The mixture A₄B₃C₂ in a three-dimensional trap, with Gaussian forces

Four bosons A of mass 1, three bosons B of mass 1 and two bosons C of mass 3 move in ℝ³, each with p²/2m + ½mx² (ħ = ω = 1). A pair at distance r has V = −0.4 exp(−r²) for AA, V = −0.8 exp(−r²) for AB, V = −0.4 exp(−r²) for AC, V = 0 for BB, V = −0.4 exp(−r²) for BC and V = 0.2 exp(−r²) for CC. E is the ground-state energy.

Bounds, including those on the pairs' levels, are rounded outwards (lower ones down, upper ones up). The gap and percentages come from the printed numbers.

The total mass is 4 + 3 + 6 = 13. Post's identity makes H − 3/2 a sum of pair terms ½wp² + ½kr² + V, with k = mm′/13 and w = (m + m′)²/(13mm′). Bazley's projection certifies their levels.
pair | number | k | w | √(wk) | first order | level ≥
AA | 6 | 1/13 | 4/13 | 0.15385 | 0.2308 − 0.0770 | 0.1335
AB | 12 | 1/13 | 4/13 | 0.15385 | 0.2308 − 0.1540 | −0.0068
AC | 8 | 3/13 | 16/39 | 0.30769 | 0.4615 − 0.1122 | 0.3362
BB | 3 | 1/13 | 4/13 | 0.15385 | 0.2308 + 0 | 0.2307
BC | 6 | 3/13 | 16/39 | 0.30769 | 0.4615 − 0.1122 | 0.3362
CC | 1 | 9/13 | 4/13 | 0.4615 | 0.6923 + 0.0930 | 0.7827
So E ≥ 1.5 + 6 × 0.1335 − 12 × 0.0068 + 8 × 0.3362 + 3 × 0.2307 + 6 × 0.3362 + 0.7827 = 8.4010.

The internal kinetic energy of A₄, B₃ and C₂ can be reshared, since any normalized mix of pᵢ − P/N, pⱼ − P′/N′ and two species' relative momentum is conjugate to r, with P and P′ their total momenta. A share s from N bosons of total mass M gives like pairs w = 4s/M, and n unlike pairs √w = Σ√(s(N − 1)²/Mn) + √((M + M′)²/13MM′n). A gives 0.3 (was 4/13) to AA, 0.37 (was 3/13) to AB and 0.33 (was 6/13) to AC; B gives 0.54 (was 4/13) to AB, 0.11 (was 3/13) to BB and 0.35 (was 6/13) to BC; C gives 0.4 (was 4/13) to AC, 0.3 (was 3/13) to BC and 0.3 (was 6/13) to CC (0.64 s to optimize).
pair | w, rounded down | √(wk) | first order | level ≥
AA | 0.3 × 1 ≥ 0.30000 | 0.1519 | 0.2279 − 0.0780 | 0.1291
AB | [√(0.37 × 3/16) + √(0.54 × 1/9) + √(49/1872)]² ≥ 0.44907 | 0.18586 | 0.2788 − 0.1267 | 0.0930
AC | [√(0.33 × 9/32) + √(0.4 × 1/48) + √(25/624)]² ≥ 0.35533 | 0.28636 | 0.4295 − 0.1192 | 0.2958
BB | 0.11 × 4/3 ≥ 0.14666 | 0.1062 | 0.1593 + 0 | 0.1593
BC | [√(0.35 × 2/9) + √(0.3 × 1/36) + √(3/52)]² ≥ 0.37254 | 0.2932 | 0.4398 − 0.1169 | 0.3089
CC | 0.3 × 2/3 ≥ 0.20000 | 0.3721 | 0.5582 + 0.1049 | 0.6600
Now E ≥ 1.5 + 6 × 0.1291 + 12 × 0.0930 + 8 × 0.2958 + 3 × 0.1593 + 6 × 0.3089 + 0.6600 = 8.7483.

From above take exp(−½Σar²), with a = 0.12 for AA, 0.15 for AB, 0.3 for AC, 0.085 for BB, 0.3 for BC and 0.65 for CC. A pair has ⟨r²⟩ = (3/2)R and ⟨exp(−r²)⟩ = (1 + R)^(−3/2), where R is its resistance in a network of conductances a. Modes within A have stiffness 4 × 0.12 + 3 × 0.15 + 2 × 0.3 = 1.53, within B have stiffness 4 × 0.15 + 3 × 0.085 + 2 × 0.3 = 1.455 and within C have stiffness 4 × 0.3 + 3 × 0.3 + 2 × 0.65 = 3.4. Energies are rounded up.
pair | R | (3/4)a(1/m + 1/m′) | (3/4)kR | ⟨V⟩ | all such pairs
AA | 2/1.53 ≈ 1.3072 | 0.18000 | 0.07542 | −0.11413 | 0.84774
AB | (3/4)/1.53 + (2/3)/1.455 + 1/2.8286 ≈ 1.30192 | 0.22500 | 0.07512 | −0.22906 | 0.85272
AC | (3/4)/1.53 + (1/2)/3.4 + 1/3.300 ≈ 0.9403 | 0.30000 | 0.16275 | −0.14799 | 2.51808
BB | 2/1.455 ≈ 1.3746 | 0.12750 | 0.07931 | 0 | 0.62043
BC | (2/3)/1.455 + (1/2)/3.4 + 1/2.8286 ≈ 0.9588 | 0.30000 | 0.16595 | −0.14590 | 1.92030
CC | 2/3.4 ≈ 0.588235 | 0.32500 | 0.30543 | 0.09993 | 0.73036
With the centre of mass, E ≤ 8.9897.

So 8.7483 ≤ E ≤ 8.9897. The gap 0.2414 is 4.3% of the trial state's Σ|⟨V⟩| = 5.59, and resharing closed 59% of Post's. Gaussians of the unrounded widths overshoot the reshared levels by totals of 0.0259 for AA, 0.1411 for AB, 0.0190 for AC, 0.0001 for BB, 0.0154 for BC and 0.0004 for CC, leaving 0.0395 for the trial state's extra kinetic energy and rounding. Attraction wins, as E is below the free 13.5.

Changing only AB gives:
V for AB | A's share to AB | Post | reshared | upper
0.8 exp(−r²) | 0.09 | 12.443 | 12.647 | 13.296
−0.4 exp(−r²) | 0.26 | 10.084 | 10.157 | 10.270
−1.6 exp(−r²) | 0.547 | 3.787 | 5.379 | 5.930